# Decoupling the two spins with squares of Cholesky vectors: one C–H σ bond and two empty orbitals of [H₂B···H···CN]⁺ with H1 1.56 Å from B and 1.18 Å from C

The reacting complex [H₂B···H···CN]⁺, with H1 1.56 Å from B and 1.18 Å from C, in a straight line. We keep 2 electrons in 4 localized RHF/cc-pVDZ orbitals, and freeze the other 18. Filled in the mean field: 1 = σ(H1–C). Empty: 2 = p(B), 3 = σ*(H1–C), 4 = sp(B). The exchange integrals (pq|pq) listed below are rounded up, to keep the repulsion positive.

H = Σ h_pq E_pq + ½ Σ (pq|rs) (E_pq E_rs − δ_qr E_ps), where E_pq = a†_p↑ a_q↑ + a†_p↓ a_q↓. It is defined by these rounded integrals, in units of 10 millihartree, with h_pq = h_qp and (pq|rs) = (qp|rs) = (rs|pq). Any others are zero.
h11 = −170, h22 = −76, h33 = −81, h44 = −80, h13 = −3, h14 = 9, h34 = −21
(11|11) = 65, (11|22) = 27, (11|33) = 66, (11|44) = 36, (22|22) = 48, (22|33) = 26, (22|44) = 45, (33|33) = 71, (33|44) = 35, (44|44) = 52
(12|12) = 1, (13|13) = 17, (14|14) = 6, (24|24) = 4, (34|34) = 2
(11|13) = 3, (11|14) = −9, (22|13) = 4, (22|14) = 5, (22|34) = −2, (33|13) = 1, (33|14) = −10, (44|13) = 6, (44|14) = 5, (44|34) = −3
(12|24) = 1, (13|14) = 1, (13|34) = −4

Proved bounds are rounded outwards, and the gaps between them come from the printed numbers. Means, estimates and other approximate numbers below are rounded one at a time, so a list of them can miss its exact total in the last digit, and one that shows as zero may just be small. The bounds and gains that are used to compare choices come from unrounded coefficients, so a proof with rounded ones can differ from them. Choices that are combined are tuned again together, so their gains do not simply add.

The aim is to bound the lowest energy E of 2 electrons from below. Every level has a state with one electron of each spin. One spin then has 4 states, against 16 for both together. So the plan is to pay for the repulsion between opposite spins with squares, and to solve what is left for each spin exactly.

## A trial state

H is small enough to diagonalize numerically, so we use the ground state and its energy to choose a short trial state, allowing up to seven configurations and 26 determinants in all. For an upper bound, mix these configurations, where |00↑↓⟩ means a†_3↑ a†_4↓ acting on the vacuum, and so on:
φ1 = |2000⟩
φ2 = |0020⟩
φ3 = |0002⟩
φ4 = |00↑↓⟩ − |00↓↑⟩
The determinant |2000⟩ has the energy −2·170 + 65 = −275. By the Slater–Condon rules, the lower triangle of ⟨φi|H + 275|φj⟩ is
φ1: 0
φ2: 17, 184
φ3: 6, 2, 167
φ4: 2, −42, −48, 302
Take ψ = 50 φ1 − 5 φ2 − 2 φ3 − φ4. Then ⟨ψ|H + 275|ψ⟩ = −4902 and ⟨ψ|ψ⟩ = 2531, so E ≤ −275 − 4902/2531 ≤ −276.93.

## The repulsion between the spins

For one spin, let δn1 be the occupation of orbital 1 less its value in φ1, let T12 = a†_1 a_2 + a†_2 a_1, and so on, and let X_pq be δn_p for p = q and T_pq for p < q. Then
H = −65 + H↑ + H↓ + C, with C = Σ (pq|rs) X_pq↑ X_rs↓.
Here H↑ has all the terms that act only on up electrons, along with the mean field of the down electrons in φ1, and likewise H↓. Eliminate δn4, since the δn add up to zero, and factorize C by Cholesky's method, each time taking the largest remaining diagonal element among the T that excite φ1. With the vectors rounded, and their weights lowered to keep the rest positive,
C = 16.8 L1↑ L1↓ + 5.9 L2↑ L2↓ + 0.9 L3↑ L3↓ + C′
L1 = T13 − 0.18 δn1 − 0.12 δn2 − 0.29 δn3 + 0.06 T14 − 0.24 T34
L2 = T14 − 2.33 δn1 + 0.02 δn2 − 2.48 δn3 + 0.04 T34
L3 = T12 + T24
Exact elimination shows that the matrix of C′ is positive too, so C′ is a sum of more such terms.

## The plain squares

The square (L↑ + L↓)² shows that L↑ L↓ ≥ −½ L↑² − ½ L↓². Using this for every term cancels the repulsion within each spin too, and leaves each spin the one-electron operator
F = −117 − 84.5 δn1 − 48.5 δn2 + 6 δn3 − 40 δn4 + T13 − 5.5 T14 − 20 T34
Its lowest eigenvalue, rounded down and checked in exact arithmetic, gives Onsager's bound, E ≥ −65 − 2·117.7 = −300.4, which is about 23.47 below the upper bound. In φ1, each T_ia from a filled to an empty orbital has ⟨T_ia²⟩ = 1, so these squares have the mean Σ (ia|ia) = 1 + 17 + 6 = 24.

## Squares that nearly vanish

Let A be the anti-Hermitian partner of L, with a†_i a_a − a†_a a_i in place of each such T_ia, and no other terms. Then L + A annihilates φ1. For any w > 0 and any y,
w |L↑ + y A↑ + L↓/4w|² = ½ L↑ L↓ + w |L↑ + y A↑|² + L↓²/16w,
where |B|² = B†B, and the same square with the spins exchanged pays for the other half. The plain square has w = ¼ and y = 0. With y near 1, a larger w lowers φ1 less, but lowers the state that L excites more. Suppose that L has the weight K, and that the state excited by its first T lies Δ above φ1 in F. If nothing else mattered, the best values would be w = √(Δ² + K²)/4K and y = Δ/√(Δ² + K²), and would raise the bound by K + Δ − √(Δ² + K²).

That estimate takes each vector alone, and ignores all other states and terms. The last column is what each really adds to those above it, with every w and y tuned (computed, not proved).

| vector | K | Δ | estimated w | estimated gain | computed gain |
| --- | --- | --- | --- | --- | --- |
| L1 | 16.8 | 90.5 | 1.4 | 15.25 | 12.05 |
| L2 | 5.9 | 44.5 | 1.9 | 5.51 | 8.01 |
| L3 | 0.9 | 36 | 10.0 | 0.89 | 0.89 |

Treat L1, L2 and L3, and keep the plain squares for the rest. Each spin is then left with the matrix F − Σ K (w |L + y A|² + L²/16w − ½ L²). Rounding can spoil the best w and y, so for a proof we tune them three times, with different safety margins, and keep the best rounded set.
Tuning gives (w, y) = (0.86, 0.93) for L1, (w, y) = (0.54, 1.12) for L2 and (w, y) = (1.54, 1.09) for L3. With one spin's occupations written in a row, the diagonal elements of its matrix are then about
1000: −107.2, 0100: −92.7, 0010: −73.7, 0001: −91.3
Its lowest eigenvector has a weight of about 0.99 on the mean field, and its lowest eigenvalue is at least −107.25. So E ≥ −65 − 2·107.25 = −279.5.

The lower bound is at most 2.57 below the upper bound. Evaluating each nonnegative part in ψ shows where that slack lies.

| part | slack |
| --- | --- |
| the squares for L1 | 0.36 |
| the squares for L2 | 1.17 |
| the squares for L3 | 0.10 |
| the plain squares for the rest of C | 0.41 |
| each spin's matrix, above its lowest eigenvalue | 0.52 |
| rounding of the total and of the rows above | 0.01 |

We also tried measuring each X in the squares from a new centre, found by a numerical search. A proof with the new centres raises the bound by only about 0.26, so keep the simpler one.

## Result

So −279.50 ≤ E ≤ −276.93 is proved for this Hamiltonian. The window is 2.57 wide (about 26 millihartree), against the 1.93 by which the upper bound lies below the mean-field determinant. Diagonalizing in floating point gives E ≈ −276.96, which isn't part of the proof.

# The same method for one C–H σ bond and two empty orbitals of [H₂B···H···CN]⁺ with H1 1.86 Å from B and 1.10 Å from C

The reacting complex [H₂B···H···CN]⁺, with H1 1.86 Å from B and 1.10 Å from C, in a straight line. It lies in the yz plane. We keep 2 electrons in 4 localized RHF/cc-pVDZ orbitals, and freeze the other 18. Filled in the mean field: 1 = σ(H1–C). Empty: 2 = px(B), 3 = σ*(H1–C), 4 = pz(B). The exchange integrals (pq|pq) listed below are rounded up, to keep the repulsion positive.

H = Σ h_pq E_pq + ½ Σ (pq|rs) (E_pq E_rs − δ_qr E_ps), where E_pq = a†_p↑ a_q↑ + a†_p↓ a_q↓. It is defined by these rounded integrals, in units of 10 millihartree, with h_pq = h_qp and (pq|rs) = (qp|rs) = (rs|pq). Any others are zero.
h11 = −171, h22 = −70, h33 = −76, h44 = −77, h13 = −1, h14 = −8, h34 = 16
(11|11) = 68, (11|22) = 23, (11|33) = 67, (11|44) = 30, (22|22) = 48, (22|33) = 24, (22|44) = 45, (33|33) = 71, (33|44) = 31, (44|44) = 52
(12|12) = 1, (13|13) = 17, (14|14) = 3, (24|24) = 3, (34|34) = 2
(11|13) = 1, (11|14) = 8, (22|13) = 3, (22|14) = −4, (22|34) = 2, (33|13) = 1, (33|14) = 8, (44|13) = 5, (44|14) = −4, (44|34) = 2
(12|24) = −1, (13|14) = −1, (13|34) = 3

The aim is to bound the lowest energy E of 2 electrons from below. Every level has a state with one electron of each spin. One spin then has 4 states, against 16 for both together.

## A trial state

H is small enough to diagonalize numerically, so we use the ground state and its energy to choose a short trial state, allowing up to seven configurations and 26 determinants in all. For an upper bound, mix these configurations, where |00↑↓⟩ means a†_3↑ a†_4↓ acting on the vacuum, and so on:
φ1 = |2000⟩
φ2 = |0020⟩
φ3 = |00↑↓⟩ − |00↓↑⟩
φ4 = |0002⟩
The determinant |2000⟩ has the energy −2·171 + 68 = −274. By the Slater–Condon rules, the lower triangle of ⟨φi|H + 274|φj⟩ is
φ1: 0
φ2: 17, 193
φ3: −2, 32, 308
φ4: 3, 2, 36, 172
Take ψ = 100 φ1 − 9 φ2 + 2 φ3 − 2 φ4. Then ⟨ψ|H + 274|ψ⟩ = −16415 and ⟨ψ|ψ⟩ = 10093, so E ≤ −274 − 16415/10093 ≤ −275.62.

## The repulsion between the spins

For one spin, let δn1 be the occupation of orbital 1 less its value in φ1, let T12 = a†_1 a_2 + a†_2 a_1, and so on, and let X_pq be δn_p for p = q and T_pq for p < q. Then
H = −68 + H↑ + H↓ + C, with C = Σ (pq|rs) X_pq↑ X_rs↓.
Eliminate δn4, since the δn add up to zero, and factorize C by Cholesky's method, each time taking the largest remaining diagonal element among the T that excite φ1. With the vectors rounded, and their weights lowered to keep the rest positive,
C = 16.9 L1↑ L1↓ + 2.9 L2↑ L2↓ + 0.9 L3↑ L3↓ + C′
L1 = T13 − 0.24 δn1 − 0.12 δn2 − 0.24 δn3 − 0.06 T14 + 0.18 T34
L2 = T14 + 4 δn1 − 0.04 δn2 + 4 δn3 + 0.06 T34
L3 = T12 − T24
Exact elimination shows that the matrix of C′ is positive too, so C′ is a sum of more such terms.

## The plain squares

The square (L↑ + L↓)² shows that L↑ L↓ ≥ −½ L↑² − ½ L↓². Using this for every term cancels the repulsion within each spin too, and leaves each spin the one-electron operator
F = −113.5 − 79.5 δn1 − 50 δn2 + 13 δn3 − 47 δn4 + 5 T14 + 15.5 T34
Its lowest eigenvalue, rounded down and checked in exact arithmetic, gives Onsager's bound, E ≥ −68 − 2·114.32 = −296.64, which is about 21.02 below the upper bound. In φ1, each T_ia from a filled to an empty orbital has ⟨T_ia²⟩ = 1, so these squares have the mean Σ (ia|ia) = 1 + 17 + 3 = 21.

## Squares that nearly vanish

The last column is what each really adds to those above it, with every w and y tuned (computed, not proved).

| vector | K | Δ | estimated w | estimated gain | computed gain |
| --- | --- | --- | --- | --- | --- |
| L1 | 16.9 | 92.5 | 1.4 | 15.37 | 12.03 |
| L2 | 2.9 | 32.5 | 2.8 | 2.77 | 6.14 |
| L3 | 0.9 | 29.5 | 8.2 | 0.89 | 0.88 |

Treat L1, L2 and L3, and keep the plain squares for the rest.
Tuning gives (w, y) = (0.95, 0.95) for L1, (w, y) = (0.46, 1.25) for L2 and (w, y) = (1.57, 1.08) for L3. With one spin's occupations written in a row, the diagonal elements of its matrix are then about
1000: −104.8, 0100: −95.4, 0010: −75.0, 0001: −93.1
Its lowest eigenvector has a weight of about 1.00 on the mean field, and its lowest eigenvalue is at least −104.8. So E ≥ −68 − 2·104.8 = −277.6.

The lower bound is at most 1.98 below the upper bound.

| part | slack |
| --- | --- |
| the squares for L1 | 0.28 |
| the squares for L2 | 0.91 |
| the squares for L3 | 0.09 |
| the plain squares for the rest of C | 0.33 |
| each spin's matrix, above its lowest eigenvalue | 0.36 |
| rounding of the total and of the rows above | 0.01 |

We also tried measuring each X in the squares from a new centre, found by a numerical search. A proof with the new centres raises the bound by only about 0.28, so keep the simpler one.

## Result

So −277.60 ≤ E ≤ −275.62 is proved for this Hamiltonian. The window is 1.98 wide (about 20 millihartree), against the 1.62 by which the upper bound lies below the mean-field determinant. Diagonalizing in floating point gives E ≈ −275.63, which isn't part of the proof.

# The same method for one C–H σ bond and two empty orbitals of [H₂B···H···CN]⁺ with H1 2.46 Å from B and 1.07 Å from C

The reacting complex [H₂B···H···CN]⁺, with H1 2.46 Å from B and 1.07 Å from C, in a straight line. It lies in the yz plane. We keep 2 electrons in 4 localized RHF/cc-pVDZ orbitals, and freeze the other 18. Filled in the mean field: 1 = σ(H1–C). Empty: 2 = px(B), 3 = σ*(H1–C), 4 = pz(B). The exchange integrals (pq|pq) listed below are rounded up, to keep the repulsion positive.

H = Σ h_pq E_pq + ½ Σ (pq|rs) (E_pq E_rs − δ_qr E_ps), where E_pq = a†_p↑ a_q↑ + a†_p↓ a_q↓. It is defined by these rounded integrals, in units of 10 millihartree, with h_pq = h_qp and (pq|rs) = (qp|rs) = (rs|pq). Any others are zero.
h11 = −169, h22 = −61, h33 = −73, h44 = −69, h13 = 1, h14 = −5, h34 = 9
(11|11) = 70, (11|22) = 18, (11|33) = 67, (11|44) = 22, (22|22) = 48, (22|33) = 19, (22|44) = 44, (33|33) = 69, (33|44) = 24, (44|44) = 52
(13|13) = 16, (14|14) = 1, (24|24) = 3, (34|34) = 1
(11|13) = −1, (11|14) = 5, (22|13) = 3, (22|14) = −2, (22|34) = 2, (33|14) = 4, (44|13) = 4, (44|14) = −2, (44|34) = 2
(13|34) = 1

The aim is to bound the lowest energy E of 2 electrons from below. Every level has a state with one electron of each spin. One spin then has 4 states, against 16 for both together.

## A trial state

H is small enough to diagonalize numerically, so we use the ground state and its energy to choose a short trial state, allowing up to seven configurations and 26 determinants in all. For an upper bound, mix these configurations, where |2000⟩ means a†_1↑ a†_1↓ acting on the vacuum, and so on:
φ1 = |2000⟩
φ2 = |0020⟩
The determinant |2000⟩ has the energy −2·169 + 70 = −268. By the Slater–Condon rules, the lower triangle of ⟨φi|H + 268|φj⟩ is
φ1: 0
φ2: 16, 191
Take ψ = 50 φ1 − 4 φ2. Then ⟨ψ|H + 268|ψ⟩ = −3344 and ⟨ψ|ψ⟩ = 2516, so E ≤ −268 − 3344/2516 ≤ −269.32.

## The repulsion between the spins

For one spin, let δn1 be the occupation of orbital 1 less its value in φ1, let T12 = a†_1 a_2 + a†_2 a_1, and so on, and let X_pq be δn_p for p = q and T_pq for p < q. Then
H = −70 + H↑ + H↓ + C, with C = Σ (pq|rs) X_pq↑ X_rs↓.
Eliminate δn4, since the δn add up to zero, and factorize C by Cholesky's method, each time taking the largest remaining diagonal element among the T that excite φ1. With the vectors rounded, and their weights lowered to keep the rest positive,
C = 15.9 L1↑ L1↓ + 0.9 L2↑ L2↓ + C′
L1 = T13 − 0.31 δn1 − 0.06 δn2 − 0.25 δn3 + 0.06 T34
L2 = T14 + 7 δn1 + 6 δn3
Exact elimination shows that the matrix of C′ is positive too, so C′ is a sum of more such terms.

## The plain squares

The square (L↑ + L↓)² shows that L↑ L↓ ≥ −½ L↑² − ½ L↓². Using this for every term cancels the repulsion within each spin too, and leaves each spin the one-electron operator
F = −107.5 − 72.5 δn1 − 50.5 δn2 + 18 δn3 − 53.5 δn4 − 0.5 T13 + 3 T14 + 8 T34
Its lowest eigenvalue, rounded down and checked in exact arithmetic, gives Onsager's bound, E ≥ −70 − 2·108 = −286, which is about 16.68 below the upper bound. In φ1, each T_ia from a filled to an empty orbital has ⟨T_ia²⟩ = 1, so these squares have the mean Σ (ia|ia) = 16 + 1 = 17.

## Squares that nearly vanish

The last column is what each really adds to those above it, with every w and y tuned (computed, not proved).

| vector | K | Δ | estimated w | estimated gain | computed gain |
| --- | --- | --- | --- | --- | --- |
| L1 | 15.9 | 90.5 | 1.4 | 14.51 | 12.62 |
| L2 | 0.9 | 19 | 5.3 | 0.88 | 3.15 |

Treat L1 and L2, and keep the plain squares for the rest.
Tuning gives (w, y) = (1.24, 0.98) for L1 and (w, y) = (0.43, 1.46) for L2. With one spin's occupations written in a row, the diagonal elements of its matrix are then about
1000: −100.1, 0100: −89.6, 0010: −87.3, 0001: −95.1
Its lowest eigenvector has a weight of about 1.00 on the mean field, and its lowest eigenvalue is at least −100.13. So E ≥ −70 − 2·100.13 = −270.26.

The lower bound is at most 0.94 below the upper bound.

| part | slack |
| --- | --- |
| the squares for L1 | 0.08 |
| the squares for L2 | 0.44 |
| the plain squares for the rest of C | 0.24 |
| each spin's matrix, above its lowest eigenvalue | 0.18 |

## Recentring

Each spin can now move away from the mean field without paying for the repulsion between the two spins' displacements. To make it pay, measure each X from a new centre x. Then
C = Σ (pq|rs) [(X↑ − x)_pq (X↓ − x)_rs + x_pq (X↑ + X↓ − x)_rs].
Treat the first term as before, with the same A, and give each spin its own linear term and half of the constant. The best centres are the means of the X in the lowest state, or mixture of states, that results.

In the present eigenvector, the largest means are about −0.04 for T13 and 0.10 for T14. A numerical search leads to the centres −0.02 for δn1, 0.01 for δn3, 0.01 for δn4, −0.06 for T14 and −0.02 for T34.
Tuning gives (w, y) = (1.3, 0.98) for L1 and (w, y) = (0.47, 1.25) for L2. With one spin's occupations written in a row, the diagonal elements of its matrix are then about
1000: −100.0, 0100: −88.4, 0010: −90.7, 0001: −93.6
Its lowest eigenvector has a weight of about 1.00 on the mean field, and its lowest eigenvalue is at least −100.05. So E ≥ −70 − 2·100.05 = −270.1.

The lower bound is at most 0.78 below the upper bound.

| part | slack |
| --- | --- |
| the squares for L1 | 0.05 |
| the squares for L2 | 0.34 |
| the plain squares for the rest of C | 0.25 |
| each spin's matrix, above its lowest eigenvalue | 0.13 |
| rounding of the total and of the rows above | 0.01 |

## Result

So −270.10 ≤ E ≤ −269.32 is proved for this Hamiltonian. The window is 0.78 wide (about 7.8 millihartree), against the 1.32 by which the upper bound lies below the mean-field determinant. Diagonalizing in floating point gives E ≈ −269.34, which isn't part of the proof.

# The same method for 6 electrons in 5 orbitals of the molecule O=C=NF with its N–F bond stretched to 2.55 Å

The molecule CFNO (SMILES O=C=NF), with its N–F bond stretched from 1.35 to 2.55 Å. Bond lengths in Å: C–N 1.20. We keep 6 electrons in 5 localized RHF/6-31G orbitals, and freeze the other 24. Filled in the mean field: 1 = s(F), 2 = σ(C–N), 3 = σ(N–F). Empty: 4 = σ*(N–F), 5 = σ*(C–N). The exchange integrals (pq|pq) listed below are rounded up, to keep the repulsion positive.

H = Σ h_pq E_pq + ½ Σ (pq|rs) (E_pq E_rs − δ_qr E_ps), where E_pq = a†_p↑ a_q↑ + a†_p↓ a_q↓. It is defined by these rounded integrals, in millihartree, with h_pq = h_qp and (pq|rs) = (qp|rs) = (rs|pq). Any others are zero.
h11 = −3799, h22 = −3151, h33 = −2647, h44 = −2413, h55 = −1512, h12 = 2, h13 = −84, h14 = 51, h15 = 12, h23 = 3, h24 = −30, h25 = 139, h34 = 245, h35 = 27, h45 = 27
(11|11) = 904, (11|22) = 178, (11|33) = 580, (11|44) = 408, (11|55) = 184, (22|22) = 840, (22|33) = 335, (22|44) = 487, (22|55) = 757, (33|33) = 490, (33|44) = 447, (33|55) = 334, (44|44) = 551, (44|55) = 496, (55|55) = 740
(12|12) = 1, (13|13) = 99, (14|14) = 53, (15|15) = 1, (23|23) = 25, (24|24) = 32, (25|25) = 163, (34|34) = 203, (35|35) = 12, (45|45) = 31
(11|13) = −10, (11|14) = 5, (11|15) = −6, (11|23) = 6, (11|24) = 8, (11|25) = −15, (11|34) = −265, (11|35) = −17, (11|45) = 14, (22|13) = 12, (22|14) = −13, (22|15) = 1, (22|23) = −11, (22|24) = −4, (22|25) = −37, (22|34) = 164, (22|35) = 5, (22|45) = −13, (33|13) = 16, (33|14) = −13, (33|15) = −3, (33|23) = 3, (33|24) = 7, (33|25) = −39, (33|34) = −90, (33|35) = −7, (33|45) = 6, (44|13) = 15, (44|14) = −15, (44|15) = −2, (44|23) = 2, (44|24) = 12, (44|25) = −105, (44|34) = 72, (44|35) = −1, (44|45) = −2, (55|13) = 13, (55|14) = −13, (55|23) = −9, (55|24) = −3, (55|25) = −51, (55|34) = 163, (55|35) = 6, (55|45) = −10
(12|23) = −1, (12|24) = −1, (12|45) = 1, (13|14) = −72, (13|15) = −5, (13|23) = 1, (13|24) = 1, (13|25) = −2, (13|34) = 4, (14|15) = 4, (14|23) = −1, (14|24) = −1, (14|25) = 3, (14|34) = −4, (15|34) = 2, (23|24) = 23, (23|25) = 1, (23|34) = −4, (23|35) = −5, (23|45) = −22, (24|25) = −8, (24|34) = 2, (24|35) = −14, (24|45) = −27, (25|34) = −59, (25|35) = −3, (25|45) = −3, (34|35) = 10, (34|45) = −8, (35|45) = 12

The aim is to bound the lowest energy E of 6 electrons from below. Every level has a state with three electrons of each spin. One spin then has 10 states, against 100 for both together.

## A trial state

H is small enough to diagonalize numerically, so we use the ground state and its energy to choose a short trial state, allowing up to seven configurations and 26 determinants in all. For an upper bound, mix these configurations, where |22↑↓0⟩ means a†_1↑ a†_1↓ a†_2↑ a†_2↓ a†_3↑ a†_4↓ acting on the vacuum, and so on:
φ1 = |22200⟩
φ2 = |22020⟩
φ3 = |22↑↓0⟩ − |22↓↑0⟩
φ4 = |20202⟩
φ5 = |2↑↑↓↓⟩ − 2|2↑↓↑↓⟩ + |2↑↓↓↑⟩ + |2↓↑↑↓⟩ − 2|2↓↑↓↑⟩ + |2↓↓↑↑⟩
φ6 = |20022⟩
φ7 = |2↑02↓⟩ − |2↓02↑⟩
The determinant |22200⟩ has the energy −2·3799 − 2·3151 − 2·2647 + 904 + 840 + 490 + 4·178 + 4·580 + 4·335 − 2·1 − 2·99 − 2·25 = −12838. By the Slater–Condon rules, the lower triangle of ⟨φi|H + 12838|φj⟩ is
φ1: 0
φ2: 203, 527
φ3: 4, 328, 786
φ4: 163, 0, 0, 3224
φ5: −354, −222, −402, −222, 23880
φ6: 0, 163, 0, 203, −354, 3767
φ7: 0, −222, −208, 0, 1044, −250, 4554
Take ψ = 200 φ1 − 81 φ2 + 27 φ3 − 10 φ4 + 3 φ5 + 4 φ6 − 3 φ7. Then ⟨ψ|H + 12838|ψ⟩ = −4537513 and ⟨ψ|ψ⟩ = 48261, so E ≤ −12838 − 4537513/48261 ≤ −12932.0.

## The repulsion between the spins

For one spin, let δn1 be the occupation of orbital 1 less its value in φ1, let T12 = a†_1 a_2 + a†_2 a_1, and so on, and let X_pq be δn_p for p = q and T_pq for p < q. Then
H = −4420 + H↑ + H↓ + C, with C = Σ (pq|rs) X_pq↑ X_rs↓.
Eliminate δn5, since the δn add up to zero, and factorize C by Cholesky's method, each time taking the largest remaining diagonal element among the T that excite φ1. Stop when that element is 2 millihartree or less. With the vectors rounded, and their weights lowered to keep the rest positive,
C = 201 L1↑ L1↓ + 142 L2↑ L2↓ + 52 L3↑ L3↓ + 31 L4↑ L4↓ + 5 L5↑ L5↓ + C′
L1 = T34 − 2.11 δn1 − 1.25 δn3 − 0.45 δn4 + 0.02 T13 − 0.02 T14 + 0.01 T15 − 0.02 T23 + 0.01 T24 − 0.29 T25 + 0.05 T35 − 0.04 T45
L2 = T25 − 0.6 δn1 + 0.1 δn2 − 0.42 δn3 − 0.55 δn4 − 0.01 T13 + 0.01 T14 − 0.05 T24 − 0.04 T45
L3 = T14 + 0.2 δn1 − 0.08 δn3 − 0.06 δn4 − 1.36 T13 + 0.08 T15 − 0.02 T23 − 0.02 T24 + 0.01 T25
L4 = T24 + 0.35 δn1 − 0.01 δn2 + 0.3 δn3 + 0.38 δn4 − 0.03 T12 − 0.02 T13 + 0.73 T23 − 0.01 T25 − 0.45 T35 − 0.86 T45
L5 = T35 + 0.59 δn1 − 0.22 δn2 + 0.72 δn3 + 0.54 δn4 − 0.08 T12 − 0.09 T13 + 0.04 T14 − 0.02 T15 + 1.03 T23 − 0.03 T24 − 0.04 T25 − 0.01 T34 + 0.08 T45
Exact elimination shows that the matrix of C′ is positive too, so C′ is a sum of more such terms.

## The plain squares

The square (L↑ + L↓)² shows that L↑ L↓ ≥ −½ L↑² − ½ L↓². Using this for every term cancels the repulsion within each spin too, and leaves each spin the one-electron operator
F = −4441 − 1004 δn1 − 975.5 δn2 − 251.5 δn3 − 164 δn4 + 564.5 δn5 + 2 T12 − 48.5 T13 + 12.5 T14 − T15 + 3.5 T23 − 8.5 T24 + 17 T25 − 109.5 T34 − 4.5 T35 + 44 T45
Its lowest eigenvalue, rounded down and checked in exact arithmetic, gives Onsager's bound, E ≥ −4420 − 2·4517.6 = −13455.2, which is about 523.2 below the upper bound. In φ1, each T_ia from a filled to an empty orbital has ⟨T_ia²⟩ = 1, so these squares have the mean Σ (ia|ia) = 53 + 1 + 32 + 163 + 203 + 12 = 464.

## Squares that nearly vanish

The last column is what each really adds to those above it, with every w and y tuned (computed, not proved).

| vector | K | Δ | estimated w | estimated gain | computed gain |
| --- | --- | --- | --- | --- | --- |
| L1 | 201 | 87.5 | 0.3 | 69.3 | 37.4 |
| L2 | 142 | 1540 | 2.7 | 135.5 | 123.9 |
| L3 | 52 | 840 | 4.0 | 50.4 | 115.3 |
| L4 | 31 | 811.5 | 6.5 | 30.4 | 4.9 |
| L5 | 5 | 816 | 40.8 | 5.0 | 2.1 |

Treat L1, L2 and L3, and keep the plain squares for the rest.
Tuning gives (w, y) = (0.26, 0.37) for L1, (w, y) = (1.38, 1) for L2 and (w, y) = (0.74, 2.23) for L3. With one spin's occupations written in a row, the lowest diagonal elements of its matrix are then about
11100: −4379, 11010: −4366, 10110: −3687, 01110: −3947, 11001: −3716, 10101: −3631, 10011: −3623, 01011: −3244
Its lowest eigenvector has a weight of about 0.33 on the mean field, and its lowest eigenvalue is at least −4379.9. So E ≥ −4420 − 2·4379.9 = −13179.8.

The lower bound is at most 247.8 below the upper bound.

| part | slack |
| --- | --- |
| the squares for L1 | 61.7 |
| the squares for L2 | 4.5 |
| the squares for L3 | 115.8 |
| the plain squares for the rest of C | 53.3 |
| each spin's matrix, above its lowest eigenvalue | 12.4 |
| rounding of the total and of the rows above | 0.1 |

## Recentring

Each spin can now move away from the mean field without paying for the repulsion between the two spins' displacements. To make it pay, measure each X from a new centre x.

In the present eigenvector, the largest means are about −0.66 for δn3, 0.67 for δn4 and −0.93 for T34. With every vector treated, and the centres tuned to suit, going back to the plain square would lose about 18.6 for L4 and 2.2 for L5 (computed, not proved). So treat L4 too. For that choice, a numerical search leads to the centres −0.28 for δn3, 0.28 for δn4, 0.02 for T13, −0.01 for T14, −0.01 for T23, −0.01 for T24, 0.03 for T25, −0.05 for T34 and −0.03 for T45.
Tuning gives (w, y) = (0.28, 0.46) for L1, (w, y) = (1.72, 1) for L2, (w, y) = (0.38, 1.06) for L3 and (w, y) = (0.45, 0.97) for L4. With one spin's occupations written in a row, the lowest diagonal elements of its matrix are then about
11100: −4308, 11010: −4304, 10110: −3781, 01110: −3494, 11001: −3563, 10101: −3769, 10011: −3802, 00111: −2982
Its lowest eigenvector has a weight of about 0.00 on the mean field, and its lowest eigenvalue is at least −4310.3. So E ≥ −4420 − 2·4310.3 = −13040.6.

The lower bound is at most 108.6 below the upper bound.

| part | slack |
| --- | --- |
| the squares for L1 | 29.6 |
| the squares for L2 | 3.3 |
| the squares for L3 | 33.5 |
| the squares for L4 | 14.1 |
| the plain squares for the rest of C | 18.1 |
| each spin's matrix, above its lowest eigenvalue | 10.0 |

## Result

So −13040.6 ≤ E ≤ −12932.0 is proved for this Hamiltonian. The window is 108.6 millihartree wide, against the 94 by which the upper bound lies below the mean-field determinant. Diagonalizing in floating point gives E ≈ −12934.0, which isn't part of the proof.